Anticommuting sets for a multi-spin Ising model in a transverse field on a triangular prism

Each site has a spin ½ with Pauli matrices X, Y, Z, and a string is a product of these. Enclose the lowest eigenvalue E₀ of
  (a) H = 2Z₁Z₂Z₃ + Z₁Z₂Z₄Z₅ + Z₁Z₃Z₄Z₆ + Z₂Z₃Z₅Z₆ + 2Z₄Z₅Z₆ − 2X₁ − 2X₂ − 2X₃ − 2X₄ − 2X₅ − 2X₆
  (b) H = −Z₁Z₂Z₃ − Z₁Z₂Z₄Z₅ − Z₁Z₃Z₄Z₆ − Z₂Z₃Z₅Z₆ − Z₄Z₅Z₆ − 3X₁ − 3X₂ − 3X₃ − 3X₄ − 3X₅ − 3X₆

Bounds are rounded outwards (lower ones down, upper ones up). Percentages come from the rounded numbers as printed.

(a) Giving each term its own lowest eigenvalue, E₀ ≥ −19. These terms anticommute:
  Z₁Z₂Z₃ with X₁, X₂, X₃
  Z₁Z₂Z₄Z₅ with X₁, X₂, X₄, X₅
  Z₁Z₃Z₄Z₆ with X₁, X₃, X₄, X₆
  Z₂Z₃Z₅Z₆ with X₂, X₃, X₅, X₆
  Z₄Z₅Z₆ with X₄, X₅, X₆
A sum Σ aP of mutually anticommuting strings squares to Σ a², so it is at least −√(Σ a²). Splitting the terms into such groups,
  −2X₂ + 2Z₁Z₂Z₃ ≥ −√(4 + 4) = −2√2
  −2X₃ + Z₁Z₃Z₄Z₆ ≥ −√(4 + 1) = −√5
  −2X₄ + Z₁Z₂Z₄Z₅ ≥ −√(4 + 1) = −√5
  −2X₅ + Z₂Z₃Z₅Z₆ ≥ −√(4 + 1) = −√5
  −2X₆ + 2Z₄Z₅Z₆ ≥ −√(4 + 4) = −2√2
  −2X₁ ≥ −2
and E₀ ≥ −2 − 4√2 − 3√5 ≥ −14.3651.

Putting a = ⟨P⟩ gives Σ⟨P⟩² ≤ 1 on any such set. These inequalities can be added with weights, even where the sets overlap. The weighted sets
  5 × {Z₁Z₂Z₃, X₁}
  1 × {Z₁Z₂Z₃, X₂}
  3 × {Z₁Z₂Z₃, X₃}
  4 × {Z₁Z₂Z₄Z₅, X₂}
  2 × {Z₁Z₃Z₄Z₆, X₃}
  2 × {Z₁Z₃Z₄Z₆, X₆}
  1 × {Z₂Z₃Z₅Z₆, X₅}
  3 × {Z₂Z₃Z₅Z₆, X₆}
  5 × {Z₄Z₅Z₆, X₄}
  4 × {Z₄Z₅Z₆, X₅}
add up to 9⟨Z₁Z₂Z₃⟩² + 4⟨Z₁Z₂Z₄Z₅⟩² + 4⟨Z₁Z₃Z₄Z₆⟩² + 4⟨Z₂Z₃Z₅Z₆⟩² + 9⟨Z₄Z₅Z₆⟩² + 5⟨X₁⟩² + 5⟨X₂⟩² + 5⟨X₃⟩² + 5⟨X₄⟩² + 5⟨X₅⟩² + 5⟨X₆⟩² ≤ 30. By Cauchy–Schwarz, with each squared coupling divided by its coefficient in that sum,
  ⟨H⟩² ≤ 30·(4/9 + 1/4 + 1/4 + 1/4 + 4/9 + 4/5 + 4/5 + 4/5 + 4/5 + 4/5 + 4/5) = 1159/6,
so E₀ ≥ −13.8985.

For an upper bound, take these blocks side by side (unnormalized, with Z = 1 on ↑):
  3|↑↑↑⟩ + 4|↑↑↓⟩ + 4|↑↓↑⟩ + 3|↑↓↓⟩ + 4|↓↑↑⟩ + 3|↓↑↓⟩ + 3|↓↓↑⟩ + 4|↓↓↓⟩ on sites 1, 2 and 3, with ⟨X₁⟩ = ⟨X₂⟩ = ⟨X₃⟩ = 24/25, ⟨Z₁Z₂⟩ = ⟨Z₁Z₃⟩ = ⟨Z₂Z₃⟩ = 0, ⟨Z₁Z₂Z₃⟩ = −7/25
  3|↑↑↑⟩ + 4|↑↑↓⟩ + 4|↑↓↑⟩ + 3|↑↓↓⟩ + 4|↓↑↑⟩ + 3|↓↑↓⟩ + 3|↓↓↑⟩ + 4|↓↓↓⟩ on sites 4, 5 and 6, with ⟨X₄⟩ = ⟨X₅⟩ = ⟨X₆⟩ = 24/25, ⟨Z₄Z₅⟩ = ⟨Z₄Z₆⟩ = ⟨Z₅Z₆⟩ = 0, ⟨Z₄Z₅Z₆⟩ = −7/25
A term's mean is the product of its parts' means in the blocks. This gives ⟨H⟩ = 2·(−7/25) + 2·(−7/25) − 2·(24/25) − 2·(24/25) − 2·(24/25) − 2·(24/25) − 2·(24/25) − 2·(24/25) = −12.64.

Hence −13.8985 ≤ E₀ ≤ −12.64, a gap of 10% of the trial energy's depth below the spectrum's mean (at 0). Numerically (uncertified) E₀ ≈ −12.8318, so the lower bound has 85% of the slack. In the numerical ground state the sets have Σ⟨P⟩² ≈ 0.98, 0.98, 0.98, 0.88, 0.88, 0.88, 0.88, 0.88, 0.98, 0.98. Equality in the bound would need, among other things, ⟨Z₁Z₂Z₄Z₅⟩ ≈ −0.54, ⟨Z₁Z₃Z₄Z₆⟩ ≈ −0.54 and ⟨Z₂Z₃Z₅Z₆⟩ ≈ −0.54, where that state has −0.11, −0.11 and −0.11.

(b) Term by term, E₀ ≥ −23. Grouping the terms,
  −3X₂ − Z₁Z₂Z₃ ≥ −√(9 + 1) = −√10
  −3X₃ − Z₂Z₃Z₅Z₆ ≥ −√(9 + 1) = −√10
  −3X₄ − Z₄Z₅Z₆ ≥ −√(9 + 1) = −√10
  −3X₅ − Z₁Z₂Z₄Z₅ ≥ −√(9 + 1) = −√10
  −3X₆ − Z₁Z₃Z₄Z₆ ≥ −√(9 + 1) = −√10
  −3X₁ ≥ −3
and E₀ ≥ −3 − 5√10 ≥ −18.8114.

The weighted sets
  2 × {Z₁Z₂Z₃, X₁}
  1 × {Z₁Z₂Z₃, X₃}
  2 × {Z₁Z₂Z₄Z₅, X₂}
  1 × {Z₁Z₃Z₄Z₆, X₃}
  1 × {Z₁Z₃Z₄Z₆, X₆}
  2 × {Z₂Z₃Z₅Z₆, X₅}
  1 × {Z₂Z₃Z₅Z₆, X₆}
  2 × {Z₄Z₅Z₆, X₄}
add up to 3⟨Z₁Z₂Z₃⟩² + 2⟨Z₁Z₂Z₄Z₅⟩² + 2⟨Z₁Z₃Z₄Z₆⟩² + 3⟨Z₂Z₃Z₅Z₆⟩² + 2⟨Z₄Z₅Z₆⟩² + 2⟨X₁⟩² + 2⟨X₂⟩² + 2⟨X₃⟩² + 2⟨X₄⟩² + 2⟨X₅⟩² + 2⟨X₆⟩² ≤ 12. By Cauchy–Schwarz,
  ⟨H⟩² ≤ 12·(1/3 + 1/2 + 1/2 + 1/3 + 1/2 + 9/2 + 9/2 + 9/2 + 9/2 + 9/2 + 9/2) = 350,
so E₀ ≥ −5√14 ≥ −18.7083.

For an upper bound, take the state with X₁ = X₂ = X₃ = X₄ = X₅ = X₆ = 1. Only products of the fixed strings have nonzero means, so ⟨Z₁Z₂Z₃⟩ = ⟨Z₁Z₂Z₄Z₅⟩ = ⟨Z₁Z₃Z₄Z₆⟩ = ⟨Z₂Z₃Z₅Z₆⟩ = ⟨Z₄Z₅Z₆⟩ = 0. This gives ⟨H⟩ = −3 − 3 − 3 − 3 − 3 − 3 = −18.

Hence −18.7083 ≤ E₀ ≤ −18, a gap of 3.9% of the trial energy's depth below the spectrum's mean (at 0). Numerically E₀ ≈ −18.2486, so the lower bound has 65% of the slack. In the ground state the sets have Σ⟨P⟩² ≈ 0.98, 0.98, 0.98, 0.98, 0.98, 0.98, 0.98, 0.98. Equality in the bound would need, among other things, ⟨Z₁Z₂Z₄Z₅⟩ ≈ 0.32, ⟨Z₁Z₃Z₄Z₆⟩ ≈ 0.32 and ⟨Z₄Z₅Z₆⟩ ≈ 0.32, where that state has 0.10, 0.10 and 0.11.